Six particles of charge −1 and three of charge 1 in a parabolic dot, at coupling 0.17

In the 3D continuum and in oscillator units, H = Σ (pᵢ² + rᵢ²)/2 + 0.17Σ qᵢqⱼ/rᵢⱼ, with each pair counted once, q = −1 for six particles and q = 1 for three, and no exchange symmetry imposed. Bound the lowest energy E.

Final and intermediate bounds are rounded outwards (lower ones down, upper ones up). Gaps come from the printed numbers.

1. Hall and Post's identity. Σ pᵢ² = ((Σ pᵢ)² + Σ (pᵢ − pⱼ)²)/9, and the same holds for positions. A pair has r = rᵢⱼ, −i∇ = (pᵢ − pⱼ)/2 and g = (9/2)qᵢqⱼ times the coupling. H is the centre of mass, at 3/2, plus 2/9 of a sum over pairs of h = −∇² + r²/4 + g/r, with g = 0.765 for 15 −− pairs, 0.765 for three ++ pairs and −0.765 for 18 +− pairs. Replacing each h by its lowest level bounds E from below. That is an s level, so only s levels count here. At g = 0 the first two are 3/2 and 7/2. In the first, ⟨1/r⟩ = √(2/π), which is between 0.79788 and 0.79789, ⟨r⟩ is twice that, and 1/r has the variance 1 − 2/π < 0.3634.

2. Shared kinetic energy and Bazley. An attraction can take a share t of the kinetic energy, which makes a hydrogen atom at −g²/(4t) and leaves an oscillator scaled by √(1 − t). By Cauchy–Schwarz, a repulsion lifts the lowest level by at least g/⟨r⟩, up to the next s level (Bazley).
g = 0.765: h ≥ 1.5 + min(0.765/(2·0.79789), 2) ≥ 1.9793
g = −0.765: h ≥ 1.5·√0.6 − 0.765²/(4·0.4) ≥ 0.7961
So E ≥ 3/2 + 4·1.9793 + 4·0.7961 ≥ 12.601.

3. Temple's inequality. In the ground state at g = 0, h has the mean 3/2 + g√(2/π) and the variance g²(1 − 2/π). If the mean is below the second s level, the lowest is at least mean − variance/(second − mean). A repulsion only raises levels, and for an attraction, Weyl's inequality bounds the second s level by the oscillator's second plus the atom's first.
g = 0.765: the second s level is at least 3.5, and the mean is between 2.1103 and 2.1104, so h ≥ 2.1103 − 0.3634·0.765²/(3.5 − 2.1104) ≥ 1.9572, and step 2's value stays.
g = −0.765: the second s level is at least 3.5·√0.73 − 0.765²/(4·0.27) ≥ 2.448, and the mean is between 0.8896 and 0.8897, so h ≥ 0.8896 − 0.3634·0.765²/(2.448 − 0.8897) ≥ 0.7531, and step 2's value stays.
So Temple's inequality gains nothing here.

4. A squeezed Gaussian. Any state's mean energy bounds E from above. Take the ground state without charges, and multiply the variance of each relative (Jacobi) mode by some u, which makes its energy 0.75(u + 1/u). A pair whose variance is multiplied by s has ⟨1/r⟩ = √(2/π)/√s. A like pair has its group's factor. The variance of a +− pair comes from each particle's offset from its group's centre, with the share (n − 1)/(2n) for a group of n, and the rest from the centres' separation. Take u = 1.06 for the five modes within the negative charges, 0.94 for the two modes within the positive charges and 0.8 for the motion of one sign against the other. A +− pair's variance is then multiplied by (5/12)·1.06 + (1/3)·0.94 + (1/4)·0.8 = 0.955.
The relative oscillators give 0.75·(5·(1.06 + 1/1.06) + 2·(0.94 + 1/0.94) + 0.8 + 1/0.8) ≤ 12.0560, and the charges 0.17·√(2/π)·(15/√1.06 + 3/√0.94 − 18/√0.955) ≤ −0.1024. So E ≤ 3/2 + 12.0560 − 0.1024 ≤ 13.454.

Result: 12.601 ≤ E ≤ 13.454. The gap is 35.0% of the attraction in the free ground state, 18·0.17·√(2/π) ≈ 2.44. So the charges lower the energy from 27/2.

Second case. H = Σ (pᵢ² + rᵢ²)/2 + 0.22Σ qᵢqⱼ/rᵢⱼ, with each pair counted once, q = −1 for six particles and q = 1 for three, and no exchange symmetry imposed.

1. Hall and Post's identity. H is the centre of mass, at 3/2, plus 2/9 of a sum over pairs of h = −∇² + r²/4 + g/r, with g = 0.99 for 15 −− pairs, 0.99 for three ++ pairs and −0.99 for 18 +− pairs.

2. Shared kinetic energy and Bazley.
g = 0.99: h ≥ 1.5 + min(0.99/(2·0.79789), 2) ≥ 2.1203
g = −0.99: h ≥ 1.5·√0.5 − 0.99²/(4·0.5) ≥ 0.5706
So E ≥ 3/2 + 4·2.1203 + 4·0.5706 ≥ 12.263.

3. Temple's inequality.
g = 0.99: the second s level is at least 3.5, and the mean is between 2.2899 and 2.2900, so h ≥ 2.2899 − 0.3634·0.99²/(3.5 − 2.2900) ≥ 1.9955, and step 2's value stays.
g = −0.99: the second s level is at least 3.5·√0.66 − 0.99²/(4·0.34) ≥ 2.122, and the mean is between 0.7100 and 0.7101, so h ≥ 0.7100 − 0.3634·0.99²/(2.122 − 0.7101) ≥ 0.4577, and step 2's value stays.
So Temple's inequality gains nothing here.

4. A squeezed Gaussian. Take u = 1.07 for the five modes within the negative charges, 0.9 for the two modes within the positive charges and 0.8 for the motion of one sign against the other. A +− pair's variance is then multiplied by (5/12)·1.07 + (1/3)·0.9 + (1/4)·0.8 = 227/240.
The relative oscillators give 0.75·(5·(1.07 + 1/1.07) + 2·(0.9 + 1/0.9) + 0.8 + 1/0.8) ≤ 12.0714, and the charges 0.22·√(2/π)·(15/√1.07 + 3/√0.9 − 18/√(227/240)) ≤ −0.1483. So E ≤ 3/2 + 12.0714 − 0.1483 ≤ 13.424.

Result: 12.263 ≤ E ≤ 13.424. The gap is 36.7% of the attraction in the free ground state, 18·0.22·√(2/π) ≈ 3.16. So the charges lower the energy from 27/2.

Third case. H = Σ (pᵢ² + rᵢ²)/2 + 0.31Σ qᵢqⱼ/rᵢⱼ, with each pair counted once, q = −1 for six particles and q = 1 for three, and no exchange symmetry imposed.

1. Hall and Post's identity. H is the centre of mass, at 3/2, plus 2/9 of a sum over pairs of h = −∇² + r²/4 + g/r, with g = 1.395 for 15 −− pairs, 1.395 for three ++ pairs and −1.395 for 18 +− pairs.

2. Shared kinetic energy and Bazley.
g = 1.395: h ≥ 1.5 + min(1.395/(2·0.79789), 2) ≥ 2.3741
g = −1.395: h ≥ 1.5·√0.4 − 1.395²/(4·0.6) ≥ 0.1378
So E ≥ 3/2 + 4·2.3741 + 4·0.1378 ≥ 11.547.

3. Temple's inequality.
g = 1.395: the second s level is at least 3.5, and the mean is between 2.6130 and 2.6131, so h ≥ 2.6130 − 0.3634·1.395²/(3.5 − 2.6131) ≥ 1.8156, and step 2's value stays.
g = −1.395: the second s level is at least 3.5·√0.55 − 1.395²/(4·0.45) ≥ 1.514, and the mean is between 0.3869 and 0.3870, so h ≥ 0.3869 − 0.3634·1.395²/(1.514 − 0.3870) ≥ −0.2406, and step 2's value stays.
So Temple's inequality gains nothing here.

4. A squeezed Gaussian. Take u = 1.1 for the five modes within the negative charges, 0.9 for the two modes within the positive charges and 0.74 for the motion of one sign against the other. A +− pair's variance is then multiplied by (5/12)·1.1 + (1/3)·0.9 + (1/4)·0.74 = 283/300.
The relative oscillators give 0.75·(5·(1.1 + 1/1.1) + 2·(0.9 + 1/0.9) + 0.74 + 1/0.74) ≤ 12.1193, and the charges 0.31·√(2/π)·(15/√1.1 + 3/√0.9 − 18/√(283/300)) ≤ −0.2642. So E ≤ 3/2 + 12.1193 − 0.2642 ≤ 13.356.

Result: 11.547 ≤ E ≤ 13.356. The gap is 40.7% of the attraction in the free ground state, 18·0.31·√(2/π) ≈ 4.45. So the charges lower the energy from 27/2.